Whole electrons as constraints: HNSe as the N–Se bond stretches, (8e, 7o)

The model geometry is Cs, with these bond lengths in Å: N–Se 1.71; N–H 1.03. Angle: H–N–Se 108°. From there N–Se is set to r = 1.71, 3.4, 4.3 and 5.5 Å, the pieces moving rigidly. At each point H is the Coulomb Hamiltonian of 8 electrons in the 7 active orbitals of a ¹A′ CASSCF/def2-SVP solution, with 17 inner orbitals (13 a′, 4 a″) kept full. This finite model is defined by its integrals in double precision, and its lower bounds say nothing about the continuum.

The active orbitals are rotated to diagonalize their Löwdin population on one side of the bond, A (N and H), assigned to A if that exceeds ½, and made natural within each side. At 5.5 Å, A has orbitals 1, 2, 3, 4 and 5 of these (Cs labels):
1 (a′): on N; N 2s 83%, N 2p 16%
2 (a′): σ(N–H); N 2p 54%, H 1s 38%
3 (a′): N 2p
4 (a″): N 2pπ
5 (a′): σ*(N–H); H 1s 56%, N 2p 30%
6 (a′): Se 4p
7 (a″): Se 4pπ

E(r) is H's lowest singlet eigenvalue, in millihartree (mEh) from −2454.554 hartree, and the stretching energy is E(5.5 Å) − E(1.71 Å). Do the density-matrix lower bounds share out fractions of an electron, and what does it buy to forbid that?

Energy bounds are rounded outwards (lower ones down, upper ones up). The gaps and percentages that follow come from the printed numbers.

⟨H⟩ is linear in the one- and two-electron density matrices (the moments), so its minimum under conditions that every state obeys is a lower bound, here certified in interval arithmetic. The minimizing moments are called the optimum. With annihilators a, occupations n = a†a and their total N, ⟨B†B⟩ ≥ 0 for any linear combination B of monomials aa (D), a†a† (Q) or a†a (G). For aaa (T1) or a†aa (T2), the three-electron terms cancel in ⟨B†B + BB†⟩ ≥ 0. The moments are spin-invariant, and obey the sum rules ⟨X(N − 8)⟩ = ⟨XS_z⟩ = 0 for X = 1 or a†a.

A count K, meaning a sum of occupations with integer coefficients, has integer eigenvalues, so ⟨(K − j)(K − j − 1)⟩ ≥ 0 for every whole j. This cut is linear in the moments. It says that if ⟨K⟩ has the fractional part f, then K's variance is at least f(1 − f), where G only asks for 0.

Full CI gives a numerically exact trial state Ψ, and a stretching energy of 94.613 mEh. Each lower bound below is followed by its gap to the trial energy, as a share of that. N_A counts the active electrons on A, and is listed by its mean and variance (rounded and uncertified). A ! marks a variance that no state could have.
r | E ≤ | N_A in Ψ | E ≥ by DQG | its N_A | E ≥ by DQG+T1+T2 | its N_A
1.71 Å | 0.061 | 5.988, 0.561 | −9.57 (10%) | 5.982, 0.529 | −0.503 (0.60%) | 5.988, 0.557
3.4 Å | 92.479 | 5.997, 0.013 | 85.86 (7.0%) | 5.987, 0.017 | 92.374 (0.11%) | 5.997, 0.013
4.3 Å | 94.191 | 6.000, 0.001 | 89.46 (5.0%) | 5.994, 0.002 ! | 94.166 (0.026%) | 6.000, 0.001
5.5 Å | 94.674 | 6.000, 0.000 | 90.21 (4.7%) | 5.994, 0.000 ! | 94.659 (0.016%) | 6.000, 0.000
So at 5.5 Å, DQG shares the charge between the sides as no state or mixture of states could.

At 5.5 Å, Ψ has the leading weights |2211011⟩ 0.983, |2011211⟩ 0.010, |2111111⟩ 0.0037, |1211111⟩ 0.0021 (digits are occupations), and the mean occupations 2.00, 1.98, 1.00, 1.00, 0.03, 1.00, 1.00. The DQG optimum has 1.99, 1.97, 1.00, 1.00, 0.03, 1.00, 1.00. A search over coefficients 0 and ±1 now adds, at first one at a time, cuts that are violated by over 0.001 (n with no arrow counts both spins). Each line describes the optimum under the cuts above it, only the first few are shown, and a sum marked ≈ was taken before rounding. From DQG, each line's cut is the best of up to six tried, except an opening one for N_A.

From DQG, where E ≥ 90.21:
K = N_A = n₁ + n₂ + n₃ + n₄ + n₅ has the mean 5.9940 and the variance 0.0002, below 0.9940×0.0060 = 0.0060 (in Ψ, 6.0000 and 0.0000). Imposing ⟨(K − 5)(K − 6)⟩ ≥ 0 gives E ≥ 90.30, with 2.0% of the gap closed.
K = n₂ + n₅ − n₃ − n₄ has the mean −0.0112 and the variance 0.0045, below 0.9888×0.0112 = 0.0111 (in Ψ, 0.0032 and 0.0039). Imposing ⟨K(K + 1)⟩ ≥ 0 gives E ≥ 90.37, with 3.6% of the gap closed so far.
K = n₆ + n₇ − n₅↓ has the mean 1.9869 and the variance 0.0108, below 0.9869×0.0131 = 0.0129 (in Ψ, 1.9863 and 0.0135). Imposing ⟨(K − 1)(K − 2)⟩ ≥ 0 gives E ≥ 90.40, with 4.3% of the gap closed so far.
K = n₂↑ + n₅↓ + n₇↑ − n₂↓ − n₅↑ has the mean 0.5000 and the variance 0.2444, below 0.5000×0.5000 = 0.2500 (in Ψ, 0.5000 and 0.2580). Imposing ⟨K(K − 1)⟩ ≥ 0 gains next to nothing.
K = n₂↑ + n₅↓ + n₆↑ − n₂↓ − n₅↑ has the mean 0.5001 and the variance 0.2419, below 0.5001×0.4999 = 0.2500 (in Ψ, 0.5000 and 0.2580). Imposing ⟨K(K − 1)⟩ ≥ 0 gives E ≥ 90.55, with 7.6% of the gap closed so far.

At 3.4 Å, the orbitals are 1 [on N, a′], 2 [σ(N–H), a′], 3 [N 2pπ, a″], 4 [N 2p, a′], 5 [σ*(N–H), a′], 6 [Se 4p, a′] and 7 [Se 4pπ, a″], with the first 5 on A. Ψ has the leading weights |2211011⟩ 0.971, |2011211⟩ 0.010, |2210021⟩ 0.0060, |2212001⟩ 0.0048, and the mean occupations 2.00, 1.98, 1.00, 1.00, 0.03, 1.00, 1.00. The DQG optimum has 1.99, 1.97, 1.01, 0.99, 0.03, 1.01, 1.00.

From DQG, where E ≥ 85.86:
K = n₁↓ + n₂ + n₅ has the mean 2.9928 and the variance 0.0047, below 0.9928×0.0072 = 0.0071 (in Ψ, 3.0008 and 0.0023). Imposing ⟨(K − 2)(K − 3)⟩ ≥ 0 gives E ≥ 85.98, with 1.8% of the gap closed.
K = n₂↑ + n₅↓ + n₇↑ − n₂↓ − n₅↑ has the mean 0.5011 and the variance 0.2449, below 0.5011×0.4989 = 0.2500 (in Ψ, 0.5000 and 0.2587). Imposing ⟨K(K − 1)⟩ ≥ 0 gives E ≥ 86.00, with 2.1% of the gap closed so far.
K = n₂↑ + n₆↑ − n₂↓ has the mean 0.5053 and the variance 0.2445, below 0.5053×0.4947 = 0.2500 (in Ψ, 0.5012 and 0.2529). Imposing ⟨K(K − 1)⟩ ≥ 0 gives E ≥ 86.05, with 2.9% of the gap closed so far.

The lower bounds after up to 29 such cuts each (at most 12 a round), with the share of each gap that the cut for N_A alone closes, and that all of them close (– if the search found none violated by over 0.001 at the start, or there was no gap):
r | DQG and cuts | N_A alone | all cuts | DQG+T1+T2 and cuts | N_A alone | all cuts
1.71 Å | −9.38 (10%) | – | 2.0% | −0.503 (0.60%) | – | –
3.4 Å | 86.05 (6.8%) | – | 2.9% | 92.374 (0.11%) | – | –
4.3 Å | 89.88 (4.6%) | 1.3% (E ≥ 89.52) | 8.9% | 94.166 (0.026%) | – | –
5.5 Å | 90.80 (4.1%) | 2.0% (E ≥ 90.30) | 13% | 94.659 (0.016%) | – | –

At 5.5 Å, DQG with cuts (4.8 s, the whole search included) is still looser than DQG+T1+T2 without (2.1 s). In this orbital space the stretching energy is at least 90.21 − 0.061 = 90.149 mEh by DQG, and at least 94.659 − 0.061 = 94.598 by DQG+T1+T2.